Testing eight moments of four fermion modes

The c are fermion operators, and n = c†c. Does any state have these means?
  (a) ⟨n₁⟩ = 0.95, ⟨n₂⟩ = 0.05, ⟨n₁n₂⟩ = 0.05, ⟨n₁n₃⟩ = 0.45, ⟨n₁n₄⟩ = 0.45, ⟨n₁c†₃c₄⟩ = 0.45, ⟨n₂c†₁c₃⟩ = 0.1, ⟨n₂c†₁c₄⟩ = 0
  (b) ⟨n₁⟩ = 0.56, ⟨n₂⟩ = 0.44, ⟨n₁n₂⟩ = 0.04, ⟨n₁n₃⟩ = 0.16, ⟨n₁n₄⟩ = 0.36, ⟨n₁c†₃c₄⟩ = −0.24, ⟨n₂c†₁c₃⟩ = −0.12, ⟨n₂c†₁c₄⟩ = 0.04
  (c) ⟨n₁⟩ = 0.6, ⟨n₂⟩ = 0.2, ⟨n₁n₂⟩ = 0, ⟨n₁n₃⟩ = 0.4, ⟨n₁n₄⟩ = 0.2, ⟨n₁c†₃c₄⟩ = 0.2, ⟨n₂c†₁c₃⟩ = 0.2, ⟨n₂c†₁c₄⟩ = −0.1
  (d) ⟨n₁⟩ = 0.66, ⟨n₂⟩ = 0.32, ⟨n₁n₂⟩ = 0.24, ⟨n₁n₃⟩ = 0.46, ⟨n₁n₄⟩ = 0.36, ⟨n₁c†₃c₄⟩ = −0.14, ⟨n₂c†₁c₃⟩ = 0.24, ⟨n₂c†₁c₄⟩ = −0.04

(a) For A = x₁·n₁ + x₂·n₂ + x₃·c†₃c₁ + x₄·c†₄c₁ with real x, every state has ⟨A†A⟩ = xᵀMx ≥ 0 (the G condition). Here Mᵢⱼ is the real part of ⟨Oᵢ†Oⱼ⟩, for the operators O in A. The given means are real, so the adjoint of each operator has the same mean:
  M₁₁ = ⟨n₁⟩; M₁₂ = ⟨n₁n₂⟩; M₁₃ = 0; M₁₄ = 0
  M₂₂ = ⟨n₂⟩; M₂₃ = ⟨n₂c†₁c₃⟩; M₂₄ = ⟨n₂c†₁c₄⟩
  M₃₃ = ⟨n₁⟩ − ⟨n₁n₃⟩; M₃₄ = −⟨n₁c†₃c₄⟩
  M₄₄ = ⟨n₁⟩ − ⟨n₁n₄⟩
With the given numbers, M = [[0.95, 0.05, 0, 0], [0.05, 0.05, 0.1, 0], [0, 0.1, 0.5, −0.45], [0, 0, −0.45, 0.5]]. No principal 2 × 2 minor is negative. Completing squares,
  20xᵀMx = (1/10)(−9x₃ + 10x₄)² + (1/19)(19x₁ + x₂)² + (2/171)(9x₂ + 19x₃)² − (209/90)x₃².

The squared forms are independent, so a negative coefficient makes xᵀMx negative for some x, and no state has these means. For example, A = n₂ − c†₃c₁ − c†₄c₁ demands 2⟨n₁⟩ + ⟨n₂⟩ − ⟨n₁n₃⟩ − ⟨n₁n₄⟩ − 2⟨n₁c†₃c₄⟩ − 2⟨n₂c†₁c₃⟩ − 2⟨n₂c†₁c₄⟩ ≥ 0, but 2·0.95 + 0.05 − 0.45 − 0.45 − 2·0.45 − 2·0.1 = −0.05.

(b) With the given numbers, M = [[0.56, 0.04, 0, 0], [0.04, 0.44, −0.12, 0.04], [0, −0.12, 0.4, 0.24], [0, 0.04, 0.24, 0.2]]. Completing squares,
  25xᵀMx = (1/14)(14x₁ + x₂)² + (1/5)(x₂ + 6x₃ + 5x₄)² + (7/10)(−3x₂ + 2x₃)² + (31/7)x₂².

No square has a negative coefficient, which proves nothing by itself. But the means are those of |1100⟩ − 2|1010⟩ + 3|1001⟩ + 3|0110⟩ − |0101⟩ − |0011⟩ (created in the order of the modes), of squared norm 25.

(c) With the given numbers, M = [[0.6, 0, 0, 0], [0, 0.2, 0.2, −0.1], [0, 0.2, 0.2, −0.2], [0, −0.1, −0.2, 0.4]]. Completing squares,
  10xᵀMx = 6x₁² + 2(x₂ + x₃ − x₄)² + (1/2)(x₂ + 2x₄)² − (1/2)x₂².

No state has these means: A = 2n₂ − 3c†₃c₁ − c†₄c₁ demands 10⟨n₁⟩ + 4⟨n₂⟩ − 9⟨n₁n₃⟩ − ⟨n₁n₄⟩ − 6⟨n₁c†₃c₄⟩ − 12⟨n₂c†₁c₃⟩ − 4⟨n₂c†₁c₄⟩ ≥ 0, but 10·0.6 + 4·0.2 − 9·0.4 − 0.2 − 6·0.2 − 12·0.2 − 4·(−0.1) = −0.2.

(d) With the given numbers, M = [[0.66, 0.24, 0, 0], [0.24, 0.32, 0.24, −0.04], [0, 0.24, 0.2, 0.14], [0, −0.04, 0.14, 0.3]]. Completing squares,
  50xᵀMx = (3/11)(11x₁ + 4x₂)² + (1/10)(12x₂ + 10x₃ + 7x₄)² + (1/1010)(−104x₂ + 101x₄)² − (14968/1111)x₂².

No state has these means: A = n₂ − 2c†₃c₁ + c†₄c₁ demands 5⟨n₁⟩ + ⟨n₂⟩ − 4⟨n₁n₃⟩ − ⟨n₁n₄⟩ + 4⟨n₁c†₃c₄⟩ − 4⟨n₂c†₁c₃⟩ + 2⟨n₂c†₁c₄⟩ ≥ 0, but 5·0.66 + 0.32 − 4·0.46 − 0.36 + 4·(−0.14) − 4·0.24 + 2·(−0.04) = −0.18.